Bounds on the charge dispersion of a superconducting island with Josephson energy −30 cos φ − 1.2 cos 4φ + 2 cos 6φ

A superconducting island has H = 4(n − g)² + V in units of its charging energy e²/2C, with V = −30 cos φ − 1.2 cos 4φ + 2 cos 6φ. The phase φ has period 2π, and n = −i d/dφ counts Cooper pairs, with no cut-off. The offset charge is g. V has local minima of −29.6 at φ ≈ ±0.264; a local maximum of −29.2 at φ = 0; a local maximum of 30.8 at φ = π. Bound the charge dispersion, Δ, which is the ground energy at g = ½ minus that at g = 0.

Bounds, including derived ones, are rounded outwards (lower ones down, upper ones up). The relative width of Δ's interval comes from the printed numbers.

Gauging g away makes ψ periodic at g = 0 and antiperiodic at g = ½. Let E₀ be the lowest periodic level, and E₊ and E₋ the lowest even and odd antiperiodic ones, so that Δ = min(E₊, E₋) − E₀. In z = cos φ, V = 64z⁶ − 105.6z⁴ + 45.6z² − 30z − 3.2. Each of these states has the sign of a known function G, so μₜ = ∫zᵗ Gψ dφ are moments of a positive measure (Handy and Bessis). Write (H − E)Gh = GR, with primes for d/dz. Then ∫GRψ = 0 for h = zᵗ is their recursion, and their Hankel minors are nonnegative.
For E₀, with G = 1 and μ₀ = 1:
  R = (4z² − 4)h″ + 4zh′ + (64z⁶ − 105.6z⁴ + 45.6z² − 30z − 3.2 − E)h
  64μₜ₊₆ − 105.6μₜ₊₄ + 45.6μₜ₊₂ − 30μₜ₊₁ + [0.8(5t² − 4) − E]μₜ − 4t(t − 1)μₜ₋₂ = 0
  μ₆ = (16 + 5E + 150μ₁ − 228μ₂ + 528μ₄)/320
  μ₇ = (−4μ₁ + 5Eμ₁ + 150μ₂ − 228μ₃ + 528μ₅)/320
  μ₈ = (1328 + 165E + 4950μ₁ − 8804μ₂ + 100Eμ₂ + 3000μ₃ + 12864μ₄)/6400
  μ₄μ₆ − μ₅² = (16μ₄ + 5Eμ₄ + 150μ₁μ₄ − 228μ₂μ₄ + 528μ₄² − 320μ₅²)/320 ≥ 0
For E₊, with G = cos(φ/2) and μ₀ = 1:
  R = (4z² − 4)h″ + (8z − 4)h′ + (64z⁶ − 105.6z⁴ + 45.6z² − 30z − 2.2 − E)h
  64μₜ₊₆ − 105.6μₜ₊₄ + 45.6μₜ₊₂ − 30μₜ₊₁ + [0.2(20t² + 20t − 11) − E]μₜ − 4tμₜ₋₁ − 4t(t − 1)μₜ₋₂ = 0
  μ₆ = (11 + 5E + 150μ₁ − 228μ₂ + 528μ₄)/320
  μ₇ = (20 − 29μ₁ + 5Eμ₁ + 150μ₂ − 228μ₃ + 528μ₅)/320
  μ₈ = (1163 + 165E + 5750μ₁ − 9704μ₂ + 100Eμ₂ + 3000μ₃ + 12864μ₄)/6400
  μ₄μ₆ − μ₅² = (11μ₄ + 5Eμ₄ + 150μ₁μ₄ − 228μ₂μ₄ + 528μ₄² − 320μ₅²)/320 ≥ 0
For E₋, with G = sin(φ/2) and μ₀ = 1:
  R = (4z² − 4)h″ + (8z + 4)h′ + (64z⁶ − 105.6z⁴ + 45.6z² − 30z − 2.2 − E)h
  64μₜ₊₆ − 105.6μₜ₊₄ + 45.6μₜ₊₂ − 30μₜ₊₁ + [0.2(20t² + 20t − 11) − E]μₜ + 4tμₜ₋₁ − 4t(t − 1)μₜ₋₂ = 0
  μ₆ = (11 + 5E + 150μ₁ − 228μ₂ + 528μ₄)/320
  μ₇ = (−20 − 29μ₁ + 5Eμ₁ + 150μ₂ − 228μ₃ + 528μ₅)/320
  μ₈ = (1163 + 165E + 4150μ₁ − 9704μ₂ + 100Eμ₂ + 3000μ₃ + 12864μ₄)/6400
  μ₄μ₆ − μ₅² = (11μ₄ + 5Eμ₄ + 150μ₁μ₄ − 228μ₂μ₄ + 528μ₄² − 320μ₅²)/320 ≥ 0

An h with R > 0 contradicts this, and so excludes E. For G = 1 and E = −21,
  h = −z⁴ − 50z³ − 50z² − 40z − 5
  h′ = −4z³ − 150z² − 100z − 40
  h″ = −12z² − 300z − 100
  R = −64z¹⁰ − 3200z⁹ − 3094.4z⁸ + 2720z⁷ + 4914.4z⁶ + 1974z⁵ − 333.8z⁴ − 3014z³ − 670z² + 478z + 311
R is positive for −1 < z < 1, with minimum 18 at z ≈ 0.659. Here h changes sign at z ≈ −0.148. Kept only where h < 0, so that hR < 0, the test function is a trial state of energy below E, so E₀ < −21.
For G = cos(φ/2) and E = −25,
  h = z² + 0.6
  h′ = 2z
  h″ = 2
  R = 64z⁸ − 67.2z⁶ − 17.76z⁴ − 30z³ + 74.16z² − 26z + 5.68
R is positive for −1 < z < 1, with minimum 0.54 at z ≈ 0.922. As h > 0 too, the local energy E + R/h exceeds E, and E₊ > −25 (Barta).
The table has the best bounds found as more moments are used, each with an exactly checked h. Diagonalization guides the search for E.

moments up to | E₀ | E₊ | E₋ | Δ | seconds
z⁶ | [−29.7, 30.9] | [−28.6, 32.0] | [−28.7, 32.1] | ≤ 61.7 | 0.1
z⁸ | [−24.7, −16.1] | [−24.3, −19.4] | [−14.2, −2.1] | ≤ 5.3 | 0.1
z¹⁰ | [−24.1, −21.3] | [−24.0, −21.3] | [−9.1, −6.0] | ≤ 2.8 | 0.1
z¹² | [−23.14, −22.1] | [−22.99, −22.34] | [−8.6, −6.5] | ≤ 0.8 | 0.1
z¹⁶ | [−22.652, −22.639] | [−22.651, −22.639] | [−7.838, −7.819] | ≤ 0.013 | 0.3
z²⁰ | [−22.64530, −22.64505] | [−22.645182, −22.645093] | [−7.82851, −7.82787] | ≤ 0.000207 | 0.4
z²⁴ | [−22.6451760, −22.6451711] | [−22.6451424, −22.6451397] | [−7.8281702, −7.8281622] | [0.0000287, 0.0000363] | 0.6
z²⁸ | [−22.6451735498, −22.6451735411] | [−22.6451409842, −22.6451409748] | [−7.828166558, −7.828166524] | [0.0000325569, 0.0000325750] | 1

The last interval for Δ has a width of 5.6×10⁻⁴ times its midpoint. At g = ½ the ground state is even about φ = 0 in this gauge, and the first excitation energy lies in [14.8169744168, 14.8169744602].

The same method gives Δ as the capacitance is scaled, with V and the unit of energy kept. The factors 2 and 3 were not tried, as diagonalization gives too small a Δ there.

factor | Δ
0.5 | [0.0036435, 0.0036461]
1 | [0.0000325569, 0.0000325750]